Enclosing the natural occupation numbers of BCl₂

BCl₂ lies in the yz plane, with z pointing from B along the bisector of its two equal bonds. It has B–Cl = 1.74 Å and ∠ClBCl = 125°. Ĥ is the Coulomb Hamiltonian of 17 electrons (22 more are frozen) in 11 orbitals: 6a₁² 5b₂² 7a₁² 6b₂² 8a₁² 2b₁² 2a₂² 7b₂² 9a₁¹ of Hartree–Fock (ROHF) in cc-pVDZ, and the lowest 2 of the 3 virtual combinations closest to the STO-3G space. Its rounded integrals define a finite-basis problem, not the continuum one. Energies are in mEh, with totals counted from E(ROHF) = −943.713 Eh. The spin-averaged Fock levels are 6a₁ −1155 (84% on Cl), 5b₂ −1118 (88% on Cl), 7a₁ −677 (74% on Cl), 6b₂ −587 (78% on Cl), 8a₁ −529 (92% on Cl), 2b₁ −528 (86% on Cl), 2a₂ −481 (100% on Cl), 7b₂ −472 (100% on Cl), 9a₁ −141 (89% on B), 3b₁ 171 (86% on B) and 10a₁ 387 (62% on B). Percentages are uncertified weights of orbitals on sets of like atoms and, below, of vectors in excitations i → a of the ROHF determinant (only the largest are listed).

ψ is the lowest of 1391 ²A₁ states (in C₂v), and n₁ ≥ … ≥ n₁₁ are the eigenvalues of its spin-summed one-electron density matrix. Given sharp floors L under its energy and β under the next level, bound them from the energies E and occupations of trial states φ: configuration interaction truncated by excitation rank. Bounds are rounded outwards. Widths are taken from the printed bounds; other table entries, intermediate steps and diagnostics use unrounded values.

As an exception, sums of occupations come from their rounded bounds. The margin (±) from Weyl's inequality is rounded up.

The second ²A₁ level (75% 8a₁ → 9a₁), rounded down, is β = 304. A verified Cholesky factorization of Ĥ − β plus a rank-one term proves that only ψ lies below it (this step needs the whole matrix, and is not timed below). A converged Temple bound gives L ≈ −23.818. By Eckart, the angle between φ and ψ has sin²θ ≤ (E − L)/(β − L). Half of any orbital's occupation is a probability, sin²α, and no measurement separates two states by more than their angle, so α moves by at most θ. By min–max this holds for each n_k.

CISD lies 0.97778 above L, so θ ≤ arcsin √(0.97778/327.818) ≈ 0.05465. Its n₁₀ = 0.0171 has α = 0.0927, so ψ's lies between 2 sin²(0.0927 − θ) and 2 sin²(0.0927 + θ), in [0.002, 0.044]. Its n₈ = 1.9881 has α = 1.4935, so ψ's lies between 2 sin²(1.4935 − θ) and 2 sin²(1.4935 + θ), in [1.965, 1.999]. Weyl's inequality with the trace distance gives only n₁₀ = 0.0171 ± 0.110, which does not even prove it positive. The last column divides by the uncertified true n₁₀ = 0.0196.
φ | dimension | ms to find φ | E − L | θ ≤ | true θ (uncertified) | n₈ of φ | of ψ | n₁₀ of φ | of ψ | width/n₁₀
ROHF | 1 | <0.1 | 23.8 | 0.273 | 0.15 | 2 | [1.854, 2] | 0 | [0, 0.146] | 7.4
CIS | 13 | 0.2 | 23.0 | 0.269 | 0.14 | 1.9990 | [1.835, 2] | 0.0010 | [0, 0.165] | 8.4
CISD | 123 | 0.5 | 0.978 | 0.0547 | 0.023 | 1.9881 | [1.965, 1.999] | 0.0171 | [0.002, 0.044] | 2.1
CISDT | 534 | 10 | 0.0870 | 0.0163 | 0.0059 | 1.9874 | [1.981, 1.993] | 0.0194 | [0.013, 0.027] | 0.71
CISDTQ | 1133 | 120 | 0.00246 | 0.00274 | 0.00082 | 1.9873 | [1.9863, 1.9882] | 0.0196 | [0.0185, 0.0208] | 0.12

With CISDTQ's θ ≤ 0.00274:
occupation | φ's natural orbital | in φ | α | in ψ
n₁ | 91% 5b₂ | 1.9998 | 1.5620 | [1.99973, 1.99993]
n₂ | 86% 6a₁ | 1.9998 | 1.5615 | [1.99971, 1.99992]
n₃ | 75% 7b₂ | 1.9989 | 1.5470 | [1.99859, 1.99912]
n₄ | 99% 8a₁ | 1.9971 | 1.5330 | [1.99671, 1.99755]
n₅ | 100% 2a₂ | 1.9961 | 1.5267 | [1.99561, 1.99658]
n₆ | 67% 6b₂ | 1.9945 | 1.5185 | [1.9939, 1.9951]
n₇ | 100% 2b₁ | 1.9898 | 1.4994 | [1.9890, 1.9906]
n₈ | 86% 7a₁ | 1.9873 | 1.4909 | [1.9863, 1.9882]
n₉ | 100% 9a₁ | 1.0006 | 0.7857 | [0.995, 1.007]
n₁₀ | 100% 3b₁ | 0.0196 | 0.0992 | [0.0185, 0.0208]
n₁₁ | 100% 10a₁ | 0.0164 | 0.0906 | [0.0154, 0.0174]

The weak occupations, from n₁₀ on, add up to [0.0339, 0.0382], while 17 less the others gives [0.026, 0.046]. Between 0.02 and 1.98, a common rule for choosing active orbitals, lies n₉, and n₁₀ remains undecided. Lowering L by 0.1 would widen n₁₀ to [0.013, 0.028], by 1 to [0.003, 0.048] and by 10 to [0, 0.145].

Varying B–Cl, with new orbitals, CISDTQ gives:
B–Cl | E − L | β − L | θ ≤ | n₈ of φ | of ψ | n₁₀ of φ | of ψ
1.50 Å | 0.00227 | 396 | 0.00240 | 1.9901 (2b₁) | [1.9893, 1.9908] | 0.0178 (3b₁) | [0.0169, 0.0188]
1.74 Å | 0.00246 | 328 | 0.00274 | 1.9873 (7a₁) | [1.9863, 1.9882] | 0.0196 (3b₁) | [0.0185, 0.0208]
2.00 Å | 0.00170 | 226 | 0.00275 | 1.9760 (7a₁) | [1.9747, 1.9772] | 0.0279 (10a₁) | [0.0266, 0.0293]
2.30 Å | 0.00108 | 122 | 0.00298 | 1.9473 (7a₁) | [1.9453, 1.9492] | 0.0514 (10a₁) | [0.0494, 0.0533]
2.80 Å | 0.00340 | 33 | 0.0102 | 1.8941 (7a₁) | [1.884, 1.903] | 0.0731 (10a₁) | [0.065, 0.081]